Five impenetrable particles of unequal masses

Point particles of masses 3, 4, 6, 4 and 6 keep that order in a hard box of length 1. H = −Σ(1/mᵢ)∂ᵢ², and ψ vanishes at every contact, so this is a billiard in a 5-simplex. Bound its ground energy E, in units of π².

Bounds are rounded outwards (lower ones down, upper ones up). Percentages come from the printed bounds.

Equal masses m are free fermions with E = 55/m, and adding mass lowers E, so 55/6 ≤ E ≤ 55/3.

Let s₀, …, s₅ be the gaps. Their product φ is positive, and its local energy Hφ/φ, whose minimum is a lower bound (Barta), is 2/(3s₀s₁) + 1/(2s₁s₂) + 1/(3s₂s₃) + 1/(2s₃s₄) + 1/(3s₄s₅). Apply AM–GM with the weights (8, 5, 4, 5, 6)/28. The resulting monomial is least at s = (8, 13, 9, 9, 11, 6)/56, so π²E ≥ 8×28³/(6⁶·8⁸·9¹⁸·11¹¹·13¹³·20¹⁰·24¹²·36⁶)^(1/28), or E ≥ 7.871.

Dropping the kinetic energy of every (k + 1)-th particle turns it into a wall that may stand anywhere. A block between walls costs e/length², and by Hölder the blocks together cost at least (Σ∛e)³. Unequal blocks are triangles and tetrahedra, certified by finite elements. Their e and all cube roots are rounded down.

k | frozen particles | blocks' masses and e | cost
1 | 1, 3, 5 | (4) 1/4; (4) 1/4 | (0.629 + 0.629)³ ≥ 1.990
1 | 2, 4 | (3) 1/3; (6) 1/6; (6) 1/6 | (0.693 + 0.550 + 0.550)³ ≥ 5.764
2 | 1, 4 | (4, 6) 1.031; (6) 1/6 | (1.010 + 0.550)³ ≥ 3.796
2 | 2, 5 | (3) 1/3; (6, 4) 1.031 | (0.693 + 1.010)³ ≥ 4.939
2 | 3 | (3, 4) 1.450; (4, 6) 1.031 | (1.131 + 1.010)³ ≥ 9.814
3 | 1, 5 | (4, 6, 4) 3.132 | (1.463)³ ≥ 3.131
3 | 2 | (3) 1/3; (6, 4, 6) 2.662 | (0.693 + 1.385)³ ≥ 8.972
3 | 3 | (3, 4) 1.450; (4, 6) 1.031 | (1.131 + 1.010)³ ≥ 9.814
3 | 4 | (3, 4, 6) 3.419; (6) 1/6 | (1.506 + 0.550)³ ≥ 8.690

Each particle moves in k of its k + 1 rows, so E ≥ 1.990 + 5.764 ≥ 7.754, E ≥ (3.796 + 4.939 + 9.814)/2 ≥ 9.274 and E ≥ (3.131 + 8.972 + 9.814 + 8.690)/3 ≥ 10.20. From above, try Πsᵃ, with a power a for each gap.

gap | adjacent Σ1/m | a | Σ(1/m)/(2a − 1) | mean s
s₀ | 1/3 | 3/2 | 1/6 | 4/24 = 0.167
s₁ | 1/3 + 1/4 = 7/12 | 7/4 | 7/30 | 4.5/24 = 0.188
s₂ | 1/4 + 1/6 = 5/12 | 3/2 | 5/24 | 4/24 = 0.167
s₃ | 1/6 + 1/4 = 5/12 | 3/2 | 5/24 | 4/24 = 0.167
s₄ | 1/4 + 1/6 = 5/12 | 3/2 | 5/24 | 4/24 = 0.167
s₅ | 1/6 | 5/4 | 1/9 | 3.5/24 = 0.146

With Σ(2a + 1) = 24 and the fourth column's sum, Dirichlet's integral gives π²E ≤ 23×22×(409/360)/4. A polynomial factor improves on it:

degree | terms | E ≤ | excess over 10.20 | time
0 | 1 | 14.57 | 43% | 5 ms
1 | 6 | 14.39 | 41% | 5 ms
2 | 21 | 13.49 | 32% | 6 ms
3 | 56 | 13.25 | 30% | 10 ms

So 10.20 ≤ E ≤ 13.25, where the lower bound is that of k = 3. The last trial state has the mean gaps (0.159, 0.194, 0.174, 0.173, 0.172, 0.128).